Quantum bond vibrations in an acyclic C₁₄H₁₆ skeleton

In a Su–Schrieffer–Heeger model without Coulomb terms, 14 π electrons in all, each of spin ½, move on 14 carbon atoms, bonded along 1–2–3–4–5–6–7–8–9–10–11, 5–14, 6–13, 7–12. The one-electron matrix h has −t on each of the 13 bonds, and each t is the coordinate of its own untruncated oscillator, with the potential (t − 1)²/κ and the quantum ω. In units of an unstrained bond's hopping, κ = 0.6 and ω = 0.2. Enclose the ground energy E, counted from the free oscillators' zero-point energy.

Bounds are rounded outwards (lower ones down, upper ones up), and both terms of a bond's energy are rounded so as to lower it. The tables' gaps come from the printed numbers.

At t = 1, det(x + h) = (x³ + x² − 2x − 1)(x³ − x² − 2x + 1)(x⁸ − 8x⁶ + 17x⁴ − 9x² + 1). The occupied Hückel levels are −2.212, −1.802, −1.546, −1.247, −0.751, −0.445, −0.389, which before rounding give −16.786. A Lewis structure that doubles 1–2, 3–4, 5–14, 6–13, 7–12, 8–9, 10–11, at t = 1.6, gives E ≤ −7·2.6 = −18.2.

At any geometry the electrons' energy is at least −tr|X|, with X = h − μ, and tr|X| ≤ tr(A + XA⁻¹X)/2 for every matrix A > 0. That is quadratic in the t's, so H lies above a set of softened harmonic oscillators. For μ = 0 and a diagonal A, each atom adds −A/2. A bond gains −ct², with c the mean of 1/A on its two atoms, and its ground energy is −c/(1 − κc) + (ω/2)(√(1 − κc) − 1).
A = 2, as in McClelland's bound, gives E ≥ −14·1 − 13(0.7143 + 0.0164) = −23.4991. Better, take A = 1.5 on the five atoms with one bond, 2 on the six atoms with two bonds and 2.4 on the three atoms with three bonds:
two bonds of type 1–2: c = 7/12, 1 − κc = 13/20, energy −0.8975 − 0.0194
three bonds of type 1–3: c = 13/24, 1 − κc = 27/40, energy −0.8025 − 0.0179
four bonds of type 2–2: c = 1/2, 1 − κc = 7/10, energy −0.7143 − 0.0164
two bonds of type 2–3: c = 11/24, 1 − κc = 29/40, energy −0.6322 − 0.0149
two bonds of type 3–3: c = 5/12, 1 − κc = 3/4, energy −0.5556 − 0.0134
So E ≥ −(5·1.5 + 6·2 + 3·2.4)/2 − 2·0.9169 − 3·0.8204 − 4·0.7307 − 2·0.6471 − 2·0.569 = −23.

From above, relaxing the bonds to t = 1 + κp, with p the bond order, moves the levels to −2.93, −2.49, −2.17, −1.78, −1.21, −0.80, −0.71, at an elastic cost of 3.743. From the unrounded levels, that determinant gives E ≤ −20.443, and mixing in states with one phonon and one electron–hole pair gives E ≤ −20.499 (20 ms). The unrounded levels' HOMO–LUMO gap goes from 0.778 to 1.429. The tables give upper minus lower bound relative to the upper bound's gain over Hückel, here 3.713. The choice A = |X|, with μ at the Fermi level, makes the inequality exact at one geometry. At the relaxed one its diagonal is 1.42, 1.91, 1.79, 1.76, 2.16, 2.13, 2.16, 1.76, 1.79, 1.91, 1.42, 1.32, 1.36, 1.32. The first two rows are worked above, and each later bound is a separate certificate with a full matrix A.
A | E ≥ | gap
a number | −23.4991 | 81%
by number of bonds | −23 | 67%
|X| with every t ≈ 1.39 | −21.291 | 21%
|X| at the relaxed geometry | −20.756 | 6.9%
optimized (9 ms) | −20.752 | 6.8%

At the relaxed geometry the comparison potential touches the true one and is convex, so for classical nuclei that geometry is the global minimum (to 10⁻⁶ in energy). The optimized A leaves frequencies of 0.67, 0.67, 0.69, 0.69, 0.72, 0.75, 0.75, 0.80, 0.82, 0.84, 0.84, 0.85, 0.87 times ω. Against the determinant it loses 0.309, 1.4% of that in the potential's minimum and 98.6% in zero-point energy, while the phonon admixture gains 0.056. Uncertified:
bonds | Hückel p | relaxed t | mean t in the lower bound
1–2, 10–11 | 0.87 | 1.55 | 1.54
2–3, 9–10 | 0.48 | 1.24 | 1.24
3–4, 8–9 | 0.80 | 1.51 | 1.50
4–5, 7–8 | 0.45 | 1.22 | 1.23
5–6, 6–7 | 0.37 | 1.19 | 1.19
5–14, 7–12 | 0.81 | 1.52 | 1.51
6–13 | 0.84 | 1.53 | 1.52

one change | range of relaxed t | E ≥, relaxed A | E ≥, optimized A | E ≤ | gap
ω = 0.03 | as above | −20.491 | −20.491 | −20.452 | 1.1%
ω = 0.3 | as above | −20.912 | −20.902 | −20.524 | 10%
ω = 0.5 | as above | −21.224 | −21.198 | −20.570 | 17%
ω = 1 | as above | −22.004 | −21.906 | −20.663 | 32%
κ = 0.1 | 1.04 to 1.09 | −17.450 | −17.450 | −17.395 | 9.0%
κ = 0.2 | 1.07 to 1.18 | −18.113 | −18.111 | −18.008 | 8.4%
κ = 0.3 | 1.10 to 1.27 | −18.774 | −18.772 | −18.625 | 8.0%
κ = 1.2 | 1.33 to 2.13 | −24.740 | −24.733 | −24.337 | 5.2%
κ = 1.5 | 1.39 to 2.43 | −26.747 | −26.740 | −26.294 | 4.7%